Quantum free energy of a double well coupled linearly to an oscillator at T = 1/3

With ħ and Boltzmann's constant 1, H = (p_x² + p_y²)/2 + V on the whole plane, and V = −(1/2)x² + (9/2)(−(1/4)x + y)² + (1/4)x⁴. Bound F = −T ln Z, where Z = tr e^(−H/T).

Bounds are rounded outwards (lower ones down, upper ones up), and the gaps between them come from the printed numbers, unless stated otherwise.

Expanded, V = (1/4)x⁴ − (7/32)x² − (9/4)xy + (9/2)y².

Take a Gaussian state centred at 0 with covariances [3/5, 2/15; 2/15, 1/5] in position and [14/23, −7/23; −7/23, 34/23] in momentum. By Wick, ⟨x⁴⟩ ≈ 1.0800, ⟨x²⟩ ≈ 0.6000, ⟨xy⟩ ≈ 0.13333 and ⟨y²⟩ ≈ 0.2000, so ⟨H⟩ ≈ 1.0435 + 0.2700 − 0.1313 − 0.3000 + 0.9000 ≈ 1.7822. The covariances' product has eigenvalues (n + ½)² = (100 − √179)/345, (100 + √179)/345, and those Bose occupations give the entropy S = Σ[(n + 1)ln(n + 1) − n ln n] ≈ 0.2758. Any state has ⟨H⟩ − TS ≥ F (Gibbs–Bogoliubov), so F ≤ 1.6903.

Oscillator states |n,m⟩ of frequencies 1 and 3 have ⟨H⟩ = (3/8)n² + (21/32)n + 3m + 117/64, whose lowest values are 1.828, 2.859, 4.641, 4.828, 5.859, 7.172. By Peierls's inequality their Boltzmann factors sum to at most Z, so all those with n, m ≤ 17 together give F ≤ 1.8133.

From below, V = (43/96)x² − (9/4)xy + (9/2)y² − 4/9 + P with P = (1/4)(x² − 4/3)² ≥ 0. Dropping P lowers every level, and leaves a harmonic well with floor −4/9, Hessian [43/48, −9/4; −9/4, 9] and ω² = 0.31306, 9.58277. The floor plus Σ T ln(2 sinh(ω/2T)), about −0.44444 + 0.21090 + 1.54777, gives F ≥ 1.3142.

Golden–Thompson, tr e^(A+B) ≤ tr e^A e^B, puts F above its classical value: Z ≤ (T/2π) ∫e^(−V/T). The first factor is 0.05305, and interval arithmetic puts the integral at most 2.256, so F ≥ 0.7076.

Jensen's inequality for paths about their centroid (Feynman–Hibbs) smears V with variance 1/(12T) = 1/4 into (1/4)x⁴ + (5/32)x² − (9/4)xy + (9/2)y² + 143/128. The same formula then bounds Z from below, with an integral of at least 0.038629, so F ≤ 2.0635.

Another split, picked for its gap in a larger basis, is V = (49/32)x² − (9/4)xy + (9/2)y² − 49/16 + P with P = (1/4)(x² − 7/2)². Now keep P, and let Π project on the harmonic well's states of few quanta. The levels of ΠHΠ bound F from above. Replacing P by the smaller PΠ(ΠPΠ)⁻¹ΠP (Bazley–Fox) bounds it from below, and changes only finitely many harmonic levels, so the rest sum exactly. Gaps are relative to the estimated mean energy above V's minimum, Δ ≈ 2.02.
quanta | states | F ≥ | F ≤ | gap/Δ | time
1 | 3 | 1.474 | 1.815 | 17% | <0.01 s
2 | 6 | 1.632 | 1.666 | 1.7% | <0.01 s
4 | 15 | 1.6431 | 1.6462 | 0.15% | <0.01 s
6 | 28 | 1.64374 | 1.64422 | 0.024% | 0.01 s
8 | 45 | 1.643798 | 1.643875 | 0.0038% | 0.02 s
12 | 91 | 1.6438126 | 1.6438147 | 0.00010% | 0.04 s
16 | 153 | 1.6438129 | 1.6438130 | 5.0×10⁻⁶% | 0.09 s
With 15 states the first levels lie in [1.683, 1.686], [2.376, 2.385], [3.56, 3.60], [4.74, 4.77], [4.95, 5.14], [5.48, 5.50]. With the first split, 45 states would leave an unrounded gap of 0.46% of Δ.

These are the bounds on F over a range of temperatures, with each simple method's parameters chosen anew.
T | harmonic: F ≥ | classical: F ≥ | 153 states | Gaussian: F ≤ | Peierls: F ≤ | Hibbs: F ≤
2/3 | 1.026 | 0.827 | [1.443, 1.444] | 1.524 | 1.674 | 1.535
1/3 | 1.314 | 0.707 | [1.643, 1.644] | 1.691 | 1.814 | 2.064
1/6 | 1.389 | 0.451 | [1.681, 1.682] | 1.716 | 1.828 | 3.086
1/12 | 1.403 | 0.219 | [1.683, 1.684] | 1.717 | 1.829 | 5.568